²⁹Si in the d5/2–s1/2–d3/2 shell model with pairing and quadrupole forces

²⁹Si is modelled as six protons and seven neutrons outside an inert ¹⁶O core, in the finite basis of the orbits 0d5/2, 1s1/2 and 0d3/2 at ε = 0, 0.9 and 5.1 MeV. They interact only through isovector pairing of time-reversed states, with G = 0.5 MeV (so that a J = 0 pair in one orbit gains (j + ½)G), and the force −0.4 MeV·(r₁r₂/b²)² P₂(cos θ₁₂) between distinct nucleons, for oscillator orbitals of length b. Bound the ground-state energy E, the lowest of 80,115 levels.

Bounds are rounded outwards (lower ones down, upper ones up). Gaps come from the printed numbers.

Diagonal elements of the interaction V, in MeV:
d5/2–d5/2, J = 0…5: −2.62, −0.74, −0.11, 0.46, 0.56, −0.40
d5/2–s1/2, J = 2, 3: 0.16, −0.80 (T = 0) and −0.16, 0.80 (T = 1)
d5/2–d3/2, J = 1…4: −0.87, 0.30, 0.43, −0.40 (T = 0) and −0.70, −0.08, 0.80, −0.16 (T = 1)
s1/2–s1/2, J = 0, 1: −0.50, 0
s1/2–d3/2, J = 1, 2: −0.80, −0.16 (T = 0) and 0.80, 0.16 (T = 1)
d3/2–d3/2, J = 0…3: −1.98, −0.20, 0.59, −0.20
Between J = 0 pairs in d5/2, s1/2, d3/2, V ≈ [−2.62, −2.25, −1.57; −2.25, −0.50, −1.84; −1.57, −1.84, −1.98].

Average over all determinants of protons (d5/2)⁶, neutrons (d5/2)⁶ (s1/2)¹. Pair counts times means of the unrounded V, isospin 0 then 1, are 21·(−0.160) + 45·0.124 for d5/2–d5/2 and 3·(−0.400) + 9·0.400 for d5/2–s1/2. With Σε = 0.9, this centroid, which E can't exceed, is about 5.52.

H is the sum over 78 pairs of V + (ε₁ + ε₂)/12, whose lowest eigenvalues, with their (J, T), are at least −5.301 (0, 1), −2.363 (1, 0), −1.745 (3, 0) and −1.604 (2, 1). So E ≥ 78·(−5.301) ≥ −413.48. By Sasaki's bound one pair state holds at most (13 − 1)/2 = 6 pairs, so filling the multiplets gives E ≥ 18·(−5.301) + 18·(−2.363) + 42·(−1.745) ≥ −211.25.

Minimizing ⟨H⟩ over two-body density matrices that obey necessary conditions gives a lower bound. Coupled to good angular momentum, the matrix has 63 entries, with ⟨T²⟩ ≥ 3/4. D, Q and G require ⟨O†O⟩ ≥ 0 for O = aa, a†a† and a†a, and T1 and T2 require ⟨O†O + OO†⟩ ≥ 0 for a†a†a† and a†a†a, in blocks labelled by the rank and isospin of O. Where a row's optimum clearly violates a block not yet imposed, one is named.
conditions | blocks, largest size | E ≥ | gap | violated eigenvalue | time
D | 10, 5 | −413.46 | 3996% | G(1, 0): −9.1 | 30 ms
DQ | 20, 5 | −279.77 | 2689% | G(1, 0): −4.5 | 50 ms
DG | 22, 8 | −29.03 | 238% | Q(2, 1): −0.098 | 70 ms
DQG | 32, 8 | −24.06 | 189% | T1(1/2, 1/2): −0.35 | 80 ms
+T1 | 45, 22 | −14.43 | 95% | T2(5/2, 1/2): −0.10 | 0.2 s
+T2 | 60, 66 | −10.16 | 53% | – | 0.9 s
From above, Hartree–Fock (0.3 s) gives 0.06 and diagonalization (80,115 states, 10 s) gives −4.71. So −10.16 ≤ E ≤ −4.71 MeV, with the lower bound from the +T2 row, whose own certificate isn't printed. Gaps to that upper bound are shares of 10.23 MeV, the trial state's gain below the centroid.

In the trial state, the DQG certificate's squares make up its gap of 19.35 MeV (Q 51%, G 49%). Of its 12 G blocks, these matter most. Listed, from unrounded values, are the lowest eigenvalue at the DQ optimum, the MeV lost if the block is dropped, its squares' value in the trial state, and the main transitions in its leading square.
block | eigenvalue | loss | value | transitions
(1, 0) | −4.50 | 12 | 1.94 | 70% d5/2→d5/2, 28% d3/2→d3/2
(1, 1) | −1.17 | 3.2 | 1.45 | 54% d3/2→d5/2, 17% d5/2→d5/2, 14% s1/2→s1/2
(2, 0) | −4.50 | 1.4 | 1.70 | 28% d3/2→s1/2, 23% s1/2→d3/2, 20% s1/2→d5/2
(3, 0) | −4.50 | 0.96 | 1.19 | 41% s1/2→d5/2, 37% d5/2→s1/2, 9% d5/2→d5/2
(2, 1) | −1.17 | 0.36 | 1.08 | 43% d3/2→s1/2, 32% s1/2→d5/2, 12% d3/2→d5/2
(4, 0) | −4.11 | 0.26 | 0.60 | 87% d3/2→d5/2, 7% d5/2→d3/2, 6% d5/2→d5/2
(0, 1) | 1.81 | 0.25 | 0.82 | 42% d5/2→d5/2, 38% s1/2→s1/2, 20% d3/2→d3/2
(5, 0) | −3.75 | 0.17 | 0.50 | 100% d5/2→d5/2

The orbits' occupations (uncertified), and the number of pairs in the fullest J = 0 isotriplet, with I the total spin:
optimum | d5/2 | s1/2 | d3/2 | pairs | ⟨I²⟩
DQ | 7.00 | 2.00 | 4.00 | 55.23 | −542.3
DQG | 7.08 | 2.20 | 3.72 | 4.32 | 0.0
+T1 | 8.35 | 2.26 | 2.40 | 4.29 | 0.0
+T2 | 8.65 | 2.39 | 1.96 | 3.36 | 1.9
Hartree–Fock | 8.38 | 2.53 | 2.09 | 1.89 | 21.1
diagonalization | 8.42 | 2.48 | 2.10 | 2.72 | 3.8

With ⟨H⟩ ≤ −4.71 added, the last rung proves that the lowest state has, on average, 6.17 to 11.00 nucleons in d5/2, 0.33 to 3.87 in s1/2 and 0.26 to 4.49 in d3/2. So d5/2 holds at least 1.00 fewer than the 12 of simple filling.